OHe⁹⁺ at a bond length of 0.15: bounding the mean inverse distance from the nucleus of charge 8 from both sides by a moment bootstrap

An electron moves around two fixed nuclei on the z axis: A, of charge 8, at z = −0.075, and B, of charge 2, at z = 0.075. Its distances are a from A and b from B. E is the ground-state energy. In atomic units, without the constant Coulomb energy between A and B,
  H = −∇²/2 + V, with V = −8/a − 2/b.
Take it as known from a trial state that E ≤ −43.3337. The trial state's other means are not bounds, however. The task is to bound the mean inverse distance from the nucleus of charge 8 in the exact state, without a basis set.

Use the prolate spheroidal coordinates λ = 20(a + b)/3 and μ = 20(a − b)/3, and let p = λ² − μ², so that λ ≥ 1, −1 ≤ μ ≤ 1 and V = 80μ/p − 400λ/(3p). The lowest state is unique and has no nodes, so it is a function of λ and μ. With Δ = ∇²,
  |∇λ|² = 1600(λ² − 1)/(9p), |∇μ|² = 1600(1 − μ²)/(9p), ∇λ·∇μ = 0, Δλ = 3200λ/(9p), Δμ = −3200μ/(9p).
The quantity to bound is the mean of O = 40λ/(3p) − 40μ/(3p). In the trial state, which comes from a large variational calculation, this mean is about 8.52 (computed).

Let ψ be the lowest state, ⟨X⟩ the mean of X with weight |ψ|², and g = ∇ ln ψ. For any function f, ⟨f(H − E)⟩ = 0, which after integrating by parts reads
  ⟨f|g|²/2 + f(V − E) − Δf/4⟩ = 0.
For any vector field Y, integrating by parts gives
  ⟨Y·g + div Y/2⟩ = 0,
where div(h∇v) = ∇h·∇v + hΔv. Here Y and ∇f must stay bounded near the charges, have no jumps, and grow at most like a power, so that no boundary term is left. The bootstrap keeps a few of these identities, forgets that they come from a wave function, and allows any probability distribution of the configuration and of g that satisfies them. The bound is the most extreme mean of any allowed distribution. An identity that this distribution already satisfies can't improve it alone. One that it violates may not either, if other distributions tie with it. To prove a bound, add the identities with multipliers, so that f and Y become sums. Completing the square in g gives
  ⟨f(V − E) − Δf/4 + div Y/2 − |Y|²/(2f)⟩ ≤ 0, provided that f ≥ 0.
As f ≥ 0, this stays true with E raised to −43.3337. Call the function in these brackets U. Then if O + U ≥ C everywhere, ⟨O⟩ ≥ C, and if O − U ≤ C everywhere, ⟨O⟩ ≤ C. “Proved” means that this was verified rigorously for all configurations by Bernstein subdivision. Proved bounds are rounded outwards. Limits are for ε → 0⁺, and a vanishing probability can still add to a mean that is large there. The distributions are rounded, so they meet even the kept identities only to within about 3% of their terms.

Each round scans a list of 26 simple identities for single additions, taking each f with its matching Y. It also looks for groups, by adding all the identities up to some degree and, if they gain, dropping the least useful in turn. It sets aside additions that gain too little, are numerically doubtful, or would bring more than 6 new identities or 14 in all. Of the rest it keeps the one with the largest estimate of ln(old gap/new gap)/(n + 1), even if another has a better bound. Here n is the number of identities added, and the gap is to the trial state's mean of O. Any other additions shown are picked afterwards, and only if their bounds are worse and don't nearly tie. The tests on the distributions also come afterwards, and play no part in the choice.

First the lower bound. Start with (1) and (2):
  (1) f = 1: ⟨|g|²⟩/2 + 80⟨μ/p⟩ − 400⟨λ/p⟩/3 − E = 0.
  (2) Y = ∇λ: ⟨∇λ·g⟩ + 1600⟨λ/p⟩/9 = 0.
With f = 0.166 and Y = 0.05∇λ, ⟨O⟩ ≥ 5.8 is proved.
The allowed distribution with the smallest ⟨O⟩ is about this one (computed), which no wave function has:
  probability 0.68 at λ = 1/ε + 1, μ = 0 (far away, in the midplane), with g = −0.301∇λ
  probability 0.32 at λ = 3, μ = 1 (on the axis, 0.15 from B), with g = −0.301∇λ
  probability 0.36ε at λ = 1, μ = ε − 1 (at A), with g = −0.301∇λ

Round 1. Some of the candidate identities, tested on this distribution with E = −43.3337:
  (3) f = μ: ⟨μ|g|²⟩/2 + 800⟨μ/p⟩/9 − 400⟨λμ/p⟩/3 + 80⟨μ²/p⟩ − E⟨μ⟩ = 0.
    Here the left side is 2.6 − 12.4 + 8.0 + 17.6 + 13.9 ≈ 29.7.
  (4) Y = μ∇λ: ⟨μ∇λ·g⟩ + 1600⟨λμ/p⟩/9 = 0.
    Here the left side is −17.1 − 10.7 ≈ −27.8.
  (5) f = λ: ⟨λ|g|²⟩/2 − 800⟨λ/p⟩/9 − 400⟨λ²/p⟩/3 + 80⟨λμ/p⟩ − E⟨λ⟩ = 0.
    Here the left side tends to +∞.
  (6) Y = λ∇λ: ⟨λ∇λ·g⟩ + 800⟨λ²/p⟩/3 − 800⟨1/p⟩/9 = 0.
    Here the left side tends to −∞.
  (7) Y = ∇μ: ⟨∇μ·g⟩ − 1600⟨μ/p⟩/9 = 0.
    Here the left side is 0 + 24.9 ≈ 24.9.
  (8) f = μ²: ⟨μ²|g|²⟩/2 − 800⟨1/p⟩/9 + 800⟨μ²/p⟩/3 − 400⟨λμ²/p⟩/3 + 80⟨μ³/p⟩ − E⟨μ²⟩ = 0.
    Here the left side is 2.6 − 19.6 + 58.7 − 40.0 − 11.2 + 13.9 ≈ 4.4.
  (9) Y = μ²∇λ: ⟨μ²∇λ·g⟩ + 1600⟨λμ²/p⟩/9 = 0.
    Here the left side is −17.1 + 53.3 ≈ 36.2.
  (10) Y = λ∇μ: ⟨λ∇μ·g⟩ − 1600⟨λμ/p⟩/9 = 0.
    Here the left side is 0 + 10.7 ≈ 10.7.
  (11) Y = μ∇μ: ⟨μ∇μ·g⟩ + 800⟨1/p⟩/9 − 800⟨μ²/p⟩/3 = 0.
    Here the left side is 0 + 19.6 − 58.7 ≈ −39.1.
Adding identities to those kept so far would give (computed):
  (7): ⟨O⟩ ≥ 6.35
  (8) and (9): ⟨O⟩ ≥ 6.16
  (10): no gain (meaning under about 1% of what is left to gain)
  (3), (4), (5), (6) and (10): ⟨O⟩ ≥ 7.91
  (11): ⟨O⟩ ≥ 6.19
Keep (3), (4), (5), (6) and (10). Leaving one of them out would give, for example (computed):
  (3), (4), (5) and (6) alone: ⟨O⟩ ≥ 7.00
  (3), (4), (5) and (10) alone: ⟨O⟩ ≥ 6.68
With f = 0.16 + 0.104λ + 0.064μ and Y = (0.097 + 0.07λ + 0.036μ)∇λ + 0.06λ∇μ, ⟨O⟩ ≥ 7.89 is proved.

Round 2. Some of the candidate identities:
  (12) Y = μ²∇μ: ⟨μ²∇μ·g⟩ + 1600⟨μ/p⟩/9 − 3200⟨μ³/p⟩/9 = 0.
Adding identities to those kept so far would give (computed):
  (7): ⟨O⟩ ≥ 7.98
  (12): ⟨O⟩ ≥ 8.13
  (8) and (9): ⟨O⟩ ≥ 8.12
  (9): ⟨O⟩ ≥ 8.08
Keep (12). With f = 0.1757 + 0.127λ + 0.0735μ and Y = (0.1133 + 0.086λ + 0.04μ)∇λ + (0.08λ − 0.014μ²)∇μ, ⟨O⟩ ≥ 8.11 is proved.
The allowed distribution with the smallest ⟨O⟩ is about this one (computed), which no wave function has:
  probability 0.4 at λ = 2.26, μ = 0.23 (0.15 from B), with g = −0.661∇λ − 0.375∇μ
  probability 0.34 at λ = 3.4, μ = −1 (on the axis, 0.18 from A), with g = −0.685∇λ − 0.483∇μ
  probability 0.14 at λ = 1, μ = −0.39 (between A and B, 0.046 from A), with g = −0.67∇λ − 0.284∇μ
  probability 0.12 at λ = 2.75, μ = 1 (on the axis, 0.13 from B), with g = −0.651∇λ − 0.344∇μ
  probability 0.044ε at λ = 1, μ = ε − 1 (at A), with g = −0.695∇λ − 0.288∇μ

Round 3. Some of the candidate identities, tested on this distribution with E = −43.3337:
  (9) as above.
    Here the left side is −57.3 + 38.5 ≈ −18.8.
  (7) as above.
    Here the left side is −12.1 + 14.6 ≈ 2.5.
  (8) as above.
    Here the left side is 19.6 − 28.2 + 27.1 − 28.8 − 3.6 + 21.8 ≈ 7.9.
  (11) as above.
    Here the left side is 1.6 + 28.2 − 27.1 ≈ 2.7.
Adding identities to those kept so far would give (computed):
  (7): ⟨O⟩ ≥ 8.27
  (8) and (9): ⟨O⟩ ≥ 8.38
  (11): ⟨O⟩ ≥ 8.22
Keep (8) and (9). Leaving one of them out would give, for example (computed):
  (9) alone: ⟨O⟩ ≥ 8.25
  (8) alone: ⟨O⟩ ≥ 8.19
With f = 0.0536 + 0.1345λ + 0.1196μ − 0.035μ² and Y = (0.0364 + 0.092λ + 0.078μ − 0.033μ²)∇λ + (0.065λ − 0.029μ²)∇μ, ⟨O⟩ ≥ 8.378 is proved.
The allowed distribution with the smallest ⟨O⟩ is about this one (computed), which no wave function has:
  probability 0.484 at λ = 3.27, μ = −0.39 (0.22 from A), with g = −0.684∇λ − 0.471∇μ
  probability 0.22 at λ = 2.13, μ = 0.68 (0.11 from B), with g = −0.667∇λ − 0.309∇μ
  probability 0.16 at λ = 2.44, μ = −1 (on the axis, 0.11 from A), with g = −0.66∇λ − 0.57∇μ
  probability 0.079 at λ = 1, μ = 0.01 (between A and B, 0.074 from B), with g = −0.682∇λ − 0.343∇μ
  probability 0.057 at λ = 1, μ = −0.7 (between A and B, 0.023 from A), with g = −0.661∇λ − 0.582∇μ

Round 4. Some of the candidate identities, tested on this distribution with E = −43.3337:
  (13) Y = λμ∇λ: ⟨λμ∇λ·g⟩ + 800⟨λ²μ/p⟩/3 − 800⟨μ/p⟩/9 = 0.
    Here the left side is 82.0 − 78.6 + 8.1 ≈ 11.5.
  (7) as above.
    Here the left side is −15.6 + 16.2 ≈ 0.6.
  (11) as above.
    Here the left side is 4.3 + 28.7 − 31.7 ≈ 1.3.
Adding identities to those kept so far would give (computed):
  (13): ⟨O⟩ ≥ 8.398
  (7): ⟨O⟩ ≥ 8.443
  (11): ⟨O⟩ ≥ 8.389
Keep (7). With f = 0.2893 + 0.129λ + 0.1483μ − 0.027μ² and Y = (0.1872 + 0.09λ + 0.095μ − 0.027μ²)∇λ + (0.12 + 0.065λ − 0.032μ²)∇μ, ⟨O⟩ ≥ 8.44 is proved.

Now the upper bound. Start with (1) and (2).
With f = 0.125 and Y = 0.3∇λ, ⟨O⟩ ≤ 59 is proved.

Round 1. Adding identities to those kept so far would give (computed):
  (4): no gain
  (7) and (11): ⟨O⟩ ≤ 10
  (7): ⟨O⟩ ≤ 14
  (11): ⟨O⟩ ≤ 18
Keep (7) and (11). With f = 0.71 and Y = 0.554∇λ + (0.4 − 0.07μ)∇μ, ⟨O⟩ ≤ 10.19 is proved.
The allowed distribution with the largest ⟨O⟩ is about this one (computed), which no wave function has:
  probability 0.87 at λ = 1.82, μ = −0.6 (0.092 from A), with g = −0.78∇λ − 0.623∇μ
  probability 0.13 at λ = 1.8, μ = 1 (on the axis, 0.060 from B), with g = −0.78∇λ − 0.465∇μ

Round 2. Some of the candidate identities, tested on this distribution with E = −43.3337:
  (12) as above.
    Here the left side is −7.5 − 21.1 + 2.0 ≈ −26.6.
  (14) f = λ²: ⟨λ²|g|²⟩/2 + 800⟨1/p⟩/9 − 800⟨λ²/p⟩/3 − 400⟨λ³/p⟩/3 + 80⟨λ²μ/p⟩ − E⟨λ²⟩ = 0.
    Here the left side is 166 + 31 − 310 − 282 − 32 + 143 ≈ −284.
  (15) Y = λ²∇λ: ⟨λ²∇λ·g⟩ + 3200⟨λ³/p⟩/9 − 1600⟨λ/p⟩/9 = 0.
    Here the left side is −371 + 752 − 114 ≈ 267.
  (4) as above.
    Here the left side is 38.7 − 38.6 ≈ 0.1.
  (10) as above.
    Here the left side is −38.0 + 38.6 ≈ 0.6.
Adding identities to those kept so far would give (computed):
  (12): ⟨O⟩ ≤ 9.67
  (14) and (15): no gain
  (4): no gain
  (10): no gain
Keep (12). With f = 0.79 and Y = 0.604∇λ + (0.45 − 0.08μ − 0.02μ²)∇μ, ⟨O⟩ ≤ 9.72 is proved.
The allowed distribution with the largest ⟨O⟩ is about this one (computed), which no wave function has:
  probability 0.717 at λ = 1.85, μ = −0.27 (0.12 from A), with g = −0.765∇λ − 0.595∇μ
  probability 0.21 at λ = 1.86, μ = −1 (on the axis, 0.065 from A), with g = −0.765∇λ − 0.646∇μ
  probability 0.073 at λ = 1.9, μ = 1 (on the axis, 0.068 from B), with g = −0.765∇λ − 0.443∇μ

Round 3. Some of the candidate identities, tested on this distribution with E = −43.3337:
  (5) as above.
    Here the left side is 89 − 54 − 151 − 17 + 80 ≈ −53.
  (6) as above.
    Here the left side is −202 + 301 − 29 ≈ 70.
  (10) as above.
    Here the left side is −38.8 + 37.8 ≈ −1.0.
  (14) as above.
    Here the left side is 165 + 29 − 301 − 280 − 31 + 149 ≈ −269.
  (15) as above.
    Here the left side is −376 + 745 − 108 ≈ 261.
Adding identities to those kept so far would give (computed):
  (5), (6), (10) and (14): ⟨O⟩ ≤ 8.91
  (10): no gain
  (5) and (6): no gain
  (14) and (15): no gain
Keep (5), (6), (10) and (14). Leaving one of them out would give, for example (computed):
  (5), (6) and (14) alone: ⟨O⟩ ≤ 9.05
  (5), (6) and (10) alone: no gain
With f = 1.4705 − 0.124λ + 0.004λ² and Y = (0.9702 − 0.06λ)∇λ + (0.77 − 0.056λ − 0.122μ − 0.03μ²)∇μ, ⟨O⟩ ≤ 8.93 is proved.
The allowed distribution with the largest ⟨O⟩ is about this one (computed), which no wave function has:
  probability 0.517 at λ = 1.68, μ = −0.23 (0.11 from A), with g = −0.683∇λ − 0.552∇μ
  probability 0.4 at λ = 3.95, μ = −0.53 (0.26 from A), with g = −0.703∇λ − 0.58∇μ
  probability 0.077 at λ = 1.4, μ = −1 (on the axis, 0.030 from A), with g = −0.679∇λ − 0.601∇μ
  probability 0.006 at λ = 1.1, μ = 1 (on the axis, 0.0075 from B), with g = −0.675∇λ − 0.416∇μ

Round 4. Some of the candidate identities, tested on this distribution with E = −43.3337:
  (4) as above.
    Here the left side is 43.3 − 36.9 ≈ 6.4.
  (3) as above.
    Here the left side is −16.4 − 9.6 + 27.7 + 10.1 − 17.4 ≈ −5.6.
  (8) as above.
    Here the left side is 9.3 − 28.6 + 33.6 − 25.2 − 4.6 + 9.7 ≈ −5.8.
  (9) as above.
    Here the left side is −25.6 + 33.6 ≈ 8.0.
Adding identities to those kept so far would give (computed):
  (8) and (9): ⟨O⟩ ≤ 8.88
  (3) and (4): ⟨O⟩ ≤ 8.77
Keep (3) and (4). Leaving one of them out would give, for example (computed):
  (4) alone: ⟨O⟩ ≤ 8.89
  (3) alone: ⟨O⟩ ≤ 8.88
With f = 1.211 − 0.105λ − 0.167μ + 0.004λ² and Y = (0.805 − 0.048λ − 0.11μ)∇λ + (0.572 − 0.05λ − 0.18μ − 0.013μ²)∇μ, ⟨O⟩ ≤ 8.79 is proved.

Together, 8.44 ≤ ⟨O⟩ ≤ 8.79.